5 + 6 unequal charges on the sphere S² with the logarithmic repulsion −ln r

11 classical particles lie on the unit sphere in ℝ³: 5 of kind A with charge q = 1 and 6 of kind B with charge q = 3. A pair at chord distance r has the energy qq′ times −ln r. Enclose the lowest total energy E₀.

Bounds are rounded outwards (lower ones down, upper ones up). Unless stated otherwise, gaps come from the printed bounds, and shares of the gap are rounded so that they add up.

With t = x·y = 1 − r²/2, two unit charges have f(t) = −½ ln(2 − 2t). The zonal polynomials of S² are P₁ = t, P₂ = (3t² − 1)/2, P₃ = (5t³ − 3t)/2, P₄ = (35t⁴ − 30t² + 3)/8, … By the addition theorem, Σ_ij z_i z_j P_k(t_ij) ≥ 0 for any weights z.

First take z = q. Then any h = Σ c_k P_k ≤ f with c₁, c₂, … ≥ 0 gives E₀ ≥ [529c₀ − 59h(1)]/2, as Σq = 23 and Σq² = 59. That is the Delsarte–Yudin problem for M = 529/59 ≈ 8.966 equal particles. If their low multipoles vanished, a particle's partners would have Σ t^j = M⟨t^j⟩ − 1, with the uniform average ⟨t^j⟩, that is −1, 1.9887, −1, 0.7932, … The best h of degree m touches f at the nodes t of their Gauss or Radau rule, with weights w, and proves 29.5 Σ w f. The table uses the unrounded t and w.
m | t (w) | f(t) | lower bound
1 | −0.126 (7.97) | −0.4057 | −95.4
2 | −1 (1.87), 0.142 (6.1) | −0.6931, −0.2700 | −86.75
3 | −0.691 (3.37), 0.288 (4.6) | −0.6092, −0.1766 | −84.47

A single h touches f at the same t for all pairs, whatever their charges. Instead give pairs of the kinds a and b their own h_ab = c_ab + Σ G_k[a, b] P_k ≤ f. If the matrices G_k are positive semidefinite, each multipole term T_k = ½ Σ_ij q_i q_j G_k[a_i, a_j] P_k(t_ij) is nonnegative, and E is a constant plus Σ_pairs qq′(f − h_ab) + Σ T_k. A certificate of degree 4, checked in interval arithmetic, is
h_AA = −0.23005 + 0.6707 P₁ + 0.2971 P₂ + 0.1501 P₃ + 0.0606 P₄
h_AB = −0.24209 + 0.6185 P₁ + 0.2287 P₂ + 0.0803 P₃ + 0.0159 P₄
h_BB = −0.26074 + 0.5704 P₁ + 0.1761 P₂ + 0.043 P₃ + 0.0042 P₄
The G_k pass an exact positivity test, with determinants 2.5×10⁻⁵, 1.6×10⁻⁵, 6.2×10⁻⁶, 1.7×10⁻⁶. The constant is qq′c_ab for each pair, less ½q² Σ_k G_k[a, a] for each particle:
E₀ ≥ 10 × (−0.23005) + 90 × (−0.24209) + 135 × (−0.26074) − 2.5 × 1.1785 − 27 × 0.7937 = −83.66465.

Semidefinite programs give the best certificates. The middle columns are the dual optimum's nearest shell with at least 0.05 partners, as t (partners), and are uncertified.
degree | A around A | A around B | B around B | lower bound | seconds
1 | 0.029 (4) | −0.068 (5) | −0.175 (5) | −95.2 | 0.09
2 | 0.371 (3.87) | 0.227 (3.51) | 0.058 (4.01) | −86.44 | 0.1
4 | 0.7 (1.86) | 0.423 (2.51) | 0.148 (3.31) | −83.656 | 0.2
5 | 0.703 (1.62) | 0.439 (2.51) | 0.145 (3.29) | −83.606 | 0.2
9 | 0.707 (1.01) | 0.458 (2.63) | 0.164 (2.9) | −83.5123 | 0.4
16 | 0.707 (1.01) | 0.458 (2.63) | 0.164 (2.9) | −83.5123 | 0.8

The best of 800 numerical descents (point group C2) has its nearest pairs in these ranges (up to four in a row).
pairs | t (partners) | energy of all such pairs
A around A | 0.72 to 0.68 (1.6), 0.14 (0.8), 0.03 (0.4), −0.48 (0.8) | −1.62374
A around B | 0.52 to 0.35 (2.33), −0.25 (0.33), −0.37 (0.67), −0.57 (0.33) | −29.12369
B around B | 0.22 to 0.13 (3), −0.47 to −0.48 (1), −0.88 to −0.9 (1) | −52.70416
So −83.5123 ≤ E₀ ≤ −83.4515. Relative to the correlation energy (the 38.06 saved over random positions), the gap is 2.7% with a single h of degree 3, and with matrices 31% at degree 1, 7.9% at 2, 0.54% at 4, 0.41% at 5, 0.16% at 9 and 0.16% at 16.

From unrounded values, the last gap comes from f − h on AB pairs (26%), T₇ (19%), T₅ (14%), T₄ (11%) and other terms, each no larger (30% in all). In the degree-16 certificate, the top eigenvectors of G₁, G₂, …, times the charges, weight a B 2.73, 2.21, 1.49, 0.62, −0.31, −1.22 times as much as an A, against the charge ratio 3.